A sum of squares for ten Majorana fermions with eight couplings

The γᵢ are Hermitian, with γᵢγⱼ + γⱼγᵢ = 2δᵢⱼ, and act on 32 states, of both fermion parities. A string is a Hermitian product such as iγ₁γ₂, and squares to 1. Enclose the lowest eigenvalue E₀ of
  (a) H = iγ₁γ₃ − iγ₅γ₆ + 2iγ₆γ₁₀ − 2γ₁γ₄γ₅γ₉ − γ₂γ₃γ₇γ₁₀ + γ₂γ₄γ₅γ₇ + γ₂γ₄γ₈γ₉ − 2γ₃γ₅γ₇γ₁₀
  (b) H = iγ₁γ₃ + 2iγ₅γ₆ − iγ₆γ₁₀ − 2γ₁γ₄γ₅γ₉ + 2γ₂γ₃γ₇γ₁₀ − γ₂γ₄γ₅γ₇ − γ₂γ₄γ₈γ₉ − γ₃γ₅γ₇γ₁₀

Bounds are rounded outwards (lower ones down, upper ones up). Unless stated otherwise, percentages come from the rounded numbers as printed.

(a) Giving each term its own lowest eigenvalue, E₀ ≥ −11. The aim is to write the energy as a constant plus squares A†A, whose means cannot be negative. Take
  A₁ = 10 − 2iγ₅γ₆ + 8iγ₆γ₁₀ − 3γ₂γ₃γ₇γ₁₀ − 4γ₃γ₅γ₇γ₁₀
    A₁² = 193 − 40iγ₅γ₆ + 160iγ₆γ₁₀ − 60γ₂γ₃γ₇γ₁₀ − 80γ₃γ₅γ₇γ₁₀ + 12iγ₂γ₃γ₅γ₆γ₇γ₁₀
  A₂ = iγ₁γ₃ + 4iγ₅γ₆ − 4iγ₂γ₄γ₆γ₇ + γ₃γ₄γ₅γ₁₀
    A₂†A₂ = 34 − 8γ₁γ₃γ₅γ₆ + 32γ₂γ₄γ₅γ₇ − 8iγ₂γ₃γ₅γ₆γ₇γ₁₀
  A₃ = 4γ₂γ₃γ₇γ₁₀ + γ₁γ₂γ₅γ₈ − 4γ₃γ₄γ₇γ₈γ₉γ₁₀
    A₃†A₃ = 33 + 32γ₂γ₄γ₈γ₉ + 8γ₁γ₂γ₃γ₄γ₅γ₇γ₉γ₁₀
  A₄ = 4 − 10γ₃γ₅γ₇γ₁₀ + γ₂γ₅ + 4iγ₁γ₅γ₇γ₁₀ + 2iγ₃γ₆γ₇γ₁₀ + 8γ₁γ₃γ₄γ₇γ₉γ₁₀
    A₄†A₄ = 201 − 80γ₃γ₅γ₇γ₁₀ − 20γ₂γ₃γ₇γ₁₀ + 80iγ₁γ₃ − 40iγ₅γ₆ − 160γ₁γ₄γ₅γ₉ + 4iγ₂γ₃γ₅γ₆γ₇γ₁₀ − 16γ₁γ₂γ₃γ₄γ₅γ₇γ₉γ₁₀ + 16γ₁γ₃γ₅γ₆
Let W = A₁² + 2A₂†A₂ + 2A₃†A₃ + A₄†A₄, and compare it with the energy term by term:
operator | coefficient in W | in 80H
iγ₁γ₃ | 80 | 80
iγ₅γ₆ | −40 − 40 = −80 | −80
iγ₆γ₁₀ | 160 | 160
γ₁γ₄γ₅γ₉ | −160 | −160
γ₂γ₃γ₇γ₁₀ | −60 − 20 = −80 | −80
γ₂γ₄γ₅γ₇ | 2·32 = 64 | 80
γ₂γ₄γ₈γ₉ | 2·32 = 64 | 80
γ₃γ₅γ₇γ₁₀ | −80 − 80 = −160 | −160
iγ₂γ₃γ₅γ₆γ₇γ₁₀ | 12 + 2·(−8) + 4 = 0 | 0
γ₁γ₃γ₅γ₆ | 2·(−8) + 16 = 0 | 0
γ₁γ₂γ₃γ₄γ₅γ₇γ₉γ₁₀ | 2·8 − 16 = 0 | 0
1 | 193 + 2·34 + 2·33 + 201 = 528 | 0
So 80H = W − 528 + 16γ₂γ₄γ₅γ₇ + 16γ₂γ₄γ₈γ₉. As ⟨W⟩ ≥ 0 and no string's mean exceeds 1 in size, E₀ ≥ (−528 − 16 − 16)/80 = −7.

For an upper bound, start from the uniform mixture with γ₂γ₄γ₅γ₇ = γ₂γ₄γ₈γ₉ = iγ₆γ₁₀ = −1, γ₁γ₄γ₅γ₉ = 1. With c = cos θ and s = sin θ, U = exp(iθG/2) has U†PU = cP + i·sPG if P anticommutes with G. Apply U in turn for
  G = γ₃γ₅γ₆γ₇, c₁ = 15/17, s₁ = −8/17
  G = γ₃γ₄γ₅γ₉, c₂ = 15/17, s₂ = 8/17
  G = γ₂γ₃γ₆γ₇, c₃ = 24/25, s₃ = −7/25
  G = γ₂γ₄γ₆γ₇, c₄ = 40/41, s₄ = 9/41
Only products of the fixed strings have nonzero means in the starting state, so ⟨iγ₁γ₃⟩ = −c₁s₂c₃ = −576/1445, ⟨iγ₅γ₆⟩ = s₄ = 9/41, ⟨iγ₆γ₁₀⟩ = −c₁c₃c₄ = −576/697, ⟨γ₁γ₄γ₅γ₉⟩ = c₁c₂c₄ = 9000/11849, ⟨γ₂γ₃γ₇γ₁₀⟩ = −c₁s₃ = 21/85, ⟨γ₂γ₄γ₅γ₇⟩ = −c₄ = −40/41, ⟨γ₂γ₄γ₈γ₉⟩ = −c₃ = −24/25, ⟨γ₃γ₅γ₇γ₁₀⟩ = −s₁c₄ = 320/697. This gives ⟨H⟩ = −576/1445 − 9/41 + 2·(−576/697) − 2·(9000/11849) − 21/85 − 40/41 − 24/25 − 2·(320/697) ≤ −6.8909.

Hence −7 ≤ E₀ ≤ −6.8909, a gap of 1.6% of the trial energy's depth below the spectrum's mean (at 0). Numerically (uncertified) E₀ ≈ −6.9207, so the lower bound has 73% of the slack. Of the unrounded lower bound's slack in the ground state, in shares rounded to add up, the squares in turn hold 18%, 33%, 8%, 25%, and the leftover terms 16%.

(b) Term by term, E₀ ≥ −11. Take
  A₁ = 2iγ₅γ₆ − 3γ₁γ₄γ₅γ₉ − 6γ₂γ₃γ₇γ₁₀ − 5γ₃γ₄γ₇γ₈γ₉γ₁₀
    A₁†A₁ = 74 − 24iγ₂γ₃γ₅γ₆γ₇γ₁₀ − 36γ₁γ₂γ₃γ₄γ₅γ₇γ₉γ₁₀ − 60γ₂γ₄γ₈γ₉
  A₂ = 4iγ₅γ₁₀ − 3γ₂γ₃γ₆γ₇ − 3γ₃γ₄γ₅γ₉ + 6γ₁γ₄γ₆γ₉ − 4γ₁γ₂γ₇γ₁₀
    A₂² = 86 − 24iγ₂γ₃γ₅γ₆γ₇γ₁₀ + 48iγ₁γ₄γ₅γ₆γ₉γ₁₀ − 24γ₁γ₃γ₆γ₁₀ + 36γ₁γ₃γ₅γ₆ − 24γ₁γ₂γ₃γ₄γ₅γ₇γ₉γ₁₀
  A₃ = 10 + 2iγ₁γ₃ + 3iγ₅γ₆ − 2iγ₆γ₁₀ − 4γ₁γ₄γ₅γ₉ + 4γ₂γ₃γ₇γ₁₀ − 2γ₃γ₅γ₇γ₁₀
    A₃² = 153 + 40iγ₁γ₃ + 60iγ₅γ₆ − 40iγ₆γ₁₀ − 80γ₁γ₄γ₅γ₉ + 80γ₂γ₃γ₇γ₁₀ − 40γ₃γ₅γ₇γ₁₀ − 12γ₁γ₃γ₅γ₆ + 8γ₁γ₃γ₆γ₁₀ + 24iγ₂γ₃γ₅γ₆γ₇γ₁₀ − 16iγ₁γ₄γ₅γ₆γ₉γ₁₀ + 32γ₁γ₂γ₃γ₄γ₅γ₇γ₉γ₁₀
  A₄ = 2 + iγ₅γ₆ − 2γ₂γ₄γ₅γ₇
    A₄² = 9 + 4iγ₅γ₆ − 8γ₂γ₄γ₅γ₇
Let W = 2A₁†A₁ + A₂² + 3A₃² + 15A₄²:
operator | in W | in 120H
iγ₁γ₃ | 3·40 = 120 | 120
iγ₅γ₆ | 3·60 + 15·4 = 240 | 240
iγ₆γ₁₀ | 3·(−40) = −120 | −120
γ₁γ₄γ₅γ₉ | 3·(−80) = −240 | −240
γ₂γ₃γ₇γ₁₀ | 3·80 = 240 | 240
γ₂γ₄γ₅γ₇ | 15·(−8) = −120 | −120
γ₂γ₄γ₈γ₉ | 2·(−60) = −120 | −120
γ₃γ₅γ₇γ₁₀ | 3·(−40) = −120 | −120
iγ₂γ₃γ₅γ₆γ₇γ₁₀ | 2·(−24) − 24 + 3·24 = 0 | 0
γ₁γ₂γ₃γ₄γ₅γ₇γ₉γ₁₀ | 2·(−36) − 24 + 3·32 = 0 | 0
iγ₁γ₄γ₅γ₆γ₉γ₁₀ | 48 + 3·(−16) = 0 | 0
γ₁γ₃γ₆γ₁₀ | −24 + 3·8 = 0 | 0
γ₁γ₃γ₅γ₆ | 36 + 3·(−12) = 0 | 0
1 | 2·74 + 86 + 3·153 + 15·9 = 828 | 0
So 120H = W − 828. As ⟨W⟩ ≥ 0, E₀ ≥ −69/10 = −6.9.

For an upper bound, start from the uniform mixture with γ₂γ₄γ₅γ₇ = γ₁γ₄γ₅γ₉ = 1, γ₂γ₃γ₇γ₁₀ = −1. Apply U in turn for
  G = γ₁γ₄γ₆γ₉, c₁ = 4/5, s₁ = 3/5
  G = iγ₃γ₄γ₇γ₈γ₉γ₁₀, c₂ = 15/17, s₂ = 8/17
  G = γ₂γ₃γ₆γ₇, c₃ = 24/25, s₃ = 7/25
  G = γ₁γ₂γ₇γ₁₀, c₄ = 40/41, s₄ = −9/41
Then ⟨iγ₁γ₃⟩ = c₂c₃s₄ = −648/3485, ⟨iγ₅γ₆⟩ = −s₁c₃ = −72/125, ⟨iγ₆γ₁₀⟩ = c₂s₃c₄ = 168/697, ⟨γ₁γ₄γ₅γ₉⟩ = c₁c₄ = 32/41, ⟨γ₂γ₃γ₇γ₁₀⟩ = −c₂c₃c₄ = −576/697, ⟨γ₂γ₄γ₅γ₇⟩ = c₁ = 4/5, ⟨γ₂γ₄γ₈γ₉⟩ = s₂c₃c₄ = 1536/3485, ⟨γ₃γ₅γ₇γ₁₀⟩ = 0. This gives ⟨H⟩ = −648/3485 + 2·(−72/125) − 168/697 − 2·(32/41) + 2·(−576/697) − 4/5 − 1536/3485 ≤ −6.0334.

Hence −6.9 ≤ E₀ ≤ −6.0334, a gap of 14% of the trial energy's depth below the spectrum's mean (at 0). Numerically E₀ ≈ −6.6591, so the upper bound has 72% of the slack. The squares hold 10%, 58%, 22%, 10%.